Adsorbed layer on the rectangular lattice, with a hard core, V₇, V₇′ and V₈

The infinite rectangular lattice consists of the integer points (x, y), with metric R² = x² + 2y². Each site has an occupation n = 0 or 1, and H = Σ V nᵢnⱼ, counting each pair once, with couplings labelled by symmetry class. No two particles may form a pair of class 1, 2, 3, 4, 5 or 6. The particles model adatoms on the hollow sites of an fcc(110) face, ignoring any lower symmetry of the substrate.

class | R² | example | pairs per site
1 | 1 | (0,0) to (1,0) | 1
2 | 2 | (0,0) to (0,1) | 1
3 | 3 | (0,0) to (1,1) | 2
4 | 4 | (0,0) to (2,0) | 1
5 | 6 | (0,0) to (2,1) | 2
6 | 8 | (0,0) to (0,2) | 1
7 | 9 | (0,0) to (1,2) | 2
7′ | 9 | (0,0) to (3,0) | 1
8 | 11 | (0,0) to (3,1) | 2

Bound the least energy per site E₀ at each coverage θ from 0 to close packing, for (V₇, V₇′, V₈) = (12, 10, −7), (−5, 5, 1), (−2, 1, 1), (12, 5, −7), (−3, 1, −1), (4, −1, 1), (3, 1, 1) and (8, −9, 7).

With spatial averages θ = ⟨n⟩ and P = ⟨nᵢnⱼ⟩, the energy per site is E = 2V₇P₇ + V₇′P₇′ + 2V₈P₈. An inequality that holds in every state of a small cluster can be averaged over all the cluster's symmetry images. That makes it a linear constraint on these moments in any configuration, periodic or not. Below, a, b, c, … are the values on a cluster's sites, in order, and brackets give the classes of their pairs. Coexisting domains of two structures attain the chord between their points (θ, E). Kanamori's method proves a chord to be E₀ by writing E minus the chord as a sum of nonnegative terms.

For (12, 10, −7), E = 24P₇ + 10P₇′ − 14P₈. A search of periodic cells suggests these structures, with moments (θ, P₇, P₇′, P₈):
I: the empty lattice; (0, 0, 0, 0); E = 0
II: particles only where 3x − y ≡ 0 mod 8 (8-site cell); (1/8, 0, 0, 1/16); E = −7/8
III: particles only where 2x − y ≡ 0 mod 7 (7-site cell); (1/7, 1/14, 0, 1/14); E = 5/7
IV: particles only where 2x − y ≡ 0 mod 6 (6-site cell); (1/6, 1/12, 1/6, 0); E = 11/3

On the 4-site cluster a (0,−1), b (0,0), c (3,0), d (0,1) [ab, ad, bd excluded; bc in class 7′; ac, cd in 8], the integer N = a+b−c+d has ⟨N⟩ = 2θ and ⟨N²⟩ = 4θ − 2P₇′ − 4P₈, so N(N−1) ≥ 0 gives L₁ = θ − P₇′ − 2P₈ ≥ 0.
Chord I–II is exact, as E + 7θ = 7L₁ + 24P₇ + 17P₇′ ≥ 0.
On the 8-site cluster a (0,−1), b (1,−1), c (−1,0), d (0,0), e (1,0), f (2,0), g (0,1), k (1,1) [ab, ac, ad, ae, af, ag, bc, bd, be, bf, bk, cd, ce, cg, ck, de, df, dg, dk, ef, eg, ek, fg, fk, gk excluded; ak, bg in 7; cf in 7′], N = a+b+c+d+e+f+g+k has ⟨N⟩ = 8θ and ⟨N²⟩ = 8θ + 4P₇ + 2P₇′, so (N−1)(N−2) ≥ 0 gives L₂ = 1 − 8θ + 2P₇ + P₇′ ≥ 0.
Chord II–III is exact, as E − (89θ − 12) = 7L₁ + 12L₂ + 5P₇′ ≥ 0.
On (0,0), (2,0), (1,2) [ab excluded; ac, bc in 7], (a+b−c)(a+b−c−1) ≥ 0 gives L₃ = θ − 2P₇ ≥ 0.
Chord III–IV is exact, as E − (124θ − 17) = 7L₁ + 17L₂ + 5L₃ ≥ 0.
Also 1/6 − θ = (1/6)L₁ + (1/6)L₂ + (1/6)L₃ + (1/3)P₈, so IV is close-packed.

So at chemical potential μ the ground state has θ = 1/8 for −7 < μ < 89 and θ = 1/7 for 89 < μ < 124. A linear program at fixed θ also bounds E₀, starting from the range that the one-site moment leaves each term alone (Fréchet's inequalities). The table gives its bound at the θ of II, III and IV as larger clusters are admitted, and the worst gap there, relative to |E| = 11/3 of IV.

θ | 1/8 | 1/7 | 1/6 | gap
each term alone (Fréchet) | −7/4 | −2 | −7/3 | 164%
plus L on ≤ 3 sites | −7/4 | −2 | −7/3 | 164%
plus L on ≤ 4 sites | −7/8 | −1 | −7/6 | 132%
plus L on ≤ 8 sites | −7/8 | 5/7 | 11/3 | 0

For (−5, 5, 1), E = −10P₇ + 5P₇′ + 2P₈. The candidates are:
I: θ = 0, E = 0
V: particles only where 2x − y ≡ 0 mod 8 (8-site cell); (1/8, 1/16, 0, 0); E = −5/8
III: θ = 1/7, E = −4/7
IV: θ = 1/6, E = 0

Chord I–V is exact, as E + 5θ = 5L₃ + 5P₇′ + 2P₈ ≥ 0.
On a (−1,0), b (0,0), c (1,0), d (2,0), e (−1,1), f (0,1), g (1,1), k (2,1) [ab, ac, ae, af, ag, bc, bd, be, bf, bg, bk, cd, ce, cf, cg, ck, df, dg, dk, ef, eg, fg, fk, gk excluded; ad, ek in 7′; ak, de in 8], N = a+b+c+d+e+f+g+k has ⟨N⟩ = 8θ and ⟨N²⟩ = 8θ + 4P₇′ + 4P₈, so (N−1)(N−2) ≥ 0 gives L₄ = 1 − 8θ + 2P₇′ + 2P₈ ≥ 0.
Chord V–III is exact, as E − (3θ − 1) = 5L₃ + L₄ + 3P₇′ ≥ 0.
Chord III–IV is exact, as E − (24θ − 4) = 3L₁ + 5L₃ + 4L₄ ≥ 0.
So θ = 1/8 for −5 < μ < 3 and θ = 1/7 for 3 < μ < 24. At θ = 1/8 the linear program's bound, with Fréchet's inequalities always kept, drops from −5/8 to −5/4 without L₃. No other single L matters there.

For (−2, 1, 1), E = −4P₇ + P₇′ + 2P₈. The candidates are:
I: θ = 0, E = 0
V: θ = 1/8, E = −1/4
IV: θ = 1/6, E = −1/6

Chord I–V is exact, as E + 2θ = 2L₃ + P₇′ + 2P₈ ≥ 0.
Chord V–IV is exact, as E − (2θ − 1/2) = 2L₃ + (1/2)L₄ + P₈ ≥ 0.
So θ = 1/8 for −2 < μ < 2. At θ = 1/8 the linear program's bound drops from −1/4 to −1/2 without L₃. No other single L matters there.

For (12, 5, −7), E = 24P₇ + 5P₇′ − 14P₈. The candidates are:
I: θ = 0, E = 0
II: θ = 1/8, E = −7/8
IV: θ = 1/6, E = 17/6

Chord I–II is exact, as E + 7θ = 7L₁ + 24P₇ + 12P₇′ ≥ 0.
Chord II–IV is exact, as E − (89θ − 12) = 7L₁ + 12L₂ ≥ 0.
So θ = 1/8 for −7 < μ < 89. At θ = 1/6 the linear program's bound drops from 17/6 to 1/2 without L₁ and 5/6 without L₂. No other single L matters there.

For (−3, 1, −1), E = −6P₇ + P₇′ − 2P₈. The candidates are:
I: θ = 0, E = 0
III: θ = 1/7, E = −4/7
IV: θ = 1/6, E = −1/3

Chord I–III is exact, as E + 4θ = L₁ + 3L₃ + 2P₇′ ≥ 0.
Chord III–IV is exact, as E − (10θ − 2) = L₁ + 2L₂ + 5L₃ ≥ 0.
So θ = 1/7 for −4 < μ < 10. At θ = 1/7 the linear program's bound drops from −4/7 to −5/7 without L₁ and −1 without L₃. No other single L matters there.

For (4, −1, 1), E = 8P₇ − P₇′ + 2P₈. The candidates are:
I: θ = 0, E = 0
VI: particles only at (0,0), with periods (3,0), (0,3) (9-site cell); (1/9, 0, 1/9, 0); E = −1/9
VII: particles only at (0,0), with periods (2,2), (2,−2) (8-site cell); (1/8, 0, 0, 0); E = 0
IV: θ = 1/6, E = 1/2

Chord I–VI is exact, as E + θ = L₁ + 8P₇ + 4P₈ ≥ 0.
On a (−1,0), b (0,0), c (1,0), d (2,0), e (−1,1), f (0,1), g (1,1), k (2,1), l (0,2), m (1,2), o (2,2), add these lines, whose means follow the arrows:
  d − (b + c + e + f + g + k + l + m + o) → −8θ
  2al + bm + cl + co + dm → 6P₇
  ek − 2ad → −P₇′
  eo − de → 0, in class 8
  bo − dl → 0, in a further class 9, with R² = 12
Over 28 allowed states the least sum is −1, so L₅ = 1 − 8θ + 6P₇ − P₇′ ≥ 0.
Chord VI–VII is exact, as E − (8θ − 1) = L₅ + 2P₇ + 2P₈ ≥ 0.
Chord VII–IV is exact, as E − (12θ − 3/2) = (1/4)L₂ + (5/4)L₅ + 2P₈ ≥ 0.
So θ = 1/9 for −1 < μ < 8 and θ = 1/8 for 8 < μ < 12.

For (3, 1, 1), E = 6P₇ + P₇′ + 2P₈. The candidates are:
I: θ = 0, E = 0
VII: θ = 1/8, E = 0
IV: θ = 1/6, E = 2/3

Chord I–VII is exact, as E = 6P₇ + P₇′ + 2P₈ ≥ 0.
Chord VII–IV is exact, as E − (16θ − 2) = (3/2)L₂ + (1/2)L₅ + 2P₈ ≥ 0.
So θ = 1/8 for 0 < μ < 16.

For (8, −9, 7), E = 16P₇ − 9P₇′ + 14P₈. The candidates are:
I: θ = 0, E = 0
VI: θ = 1/9, E = −1
IV: θ = 1/6, E = −1/6

Chord I–VI is exact, as E + 9θ = 9L₁ + 16P₇ + 32P₈ ≥ 0.
Chord VI–IV is exact, as E − (15θ − 8/3) = (19/3)L₁ + (8/3)L₅ + (80/3)P₈ ≥ 0.
So θ = 1/9 for −9 < μ < 15.

The searches whose results were kept took 0.1 s, with candidate clusters and inequalities already listed.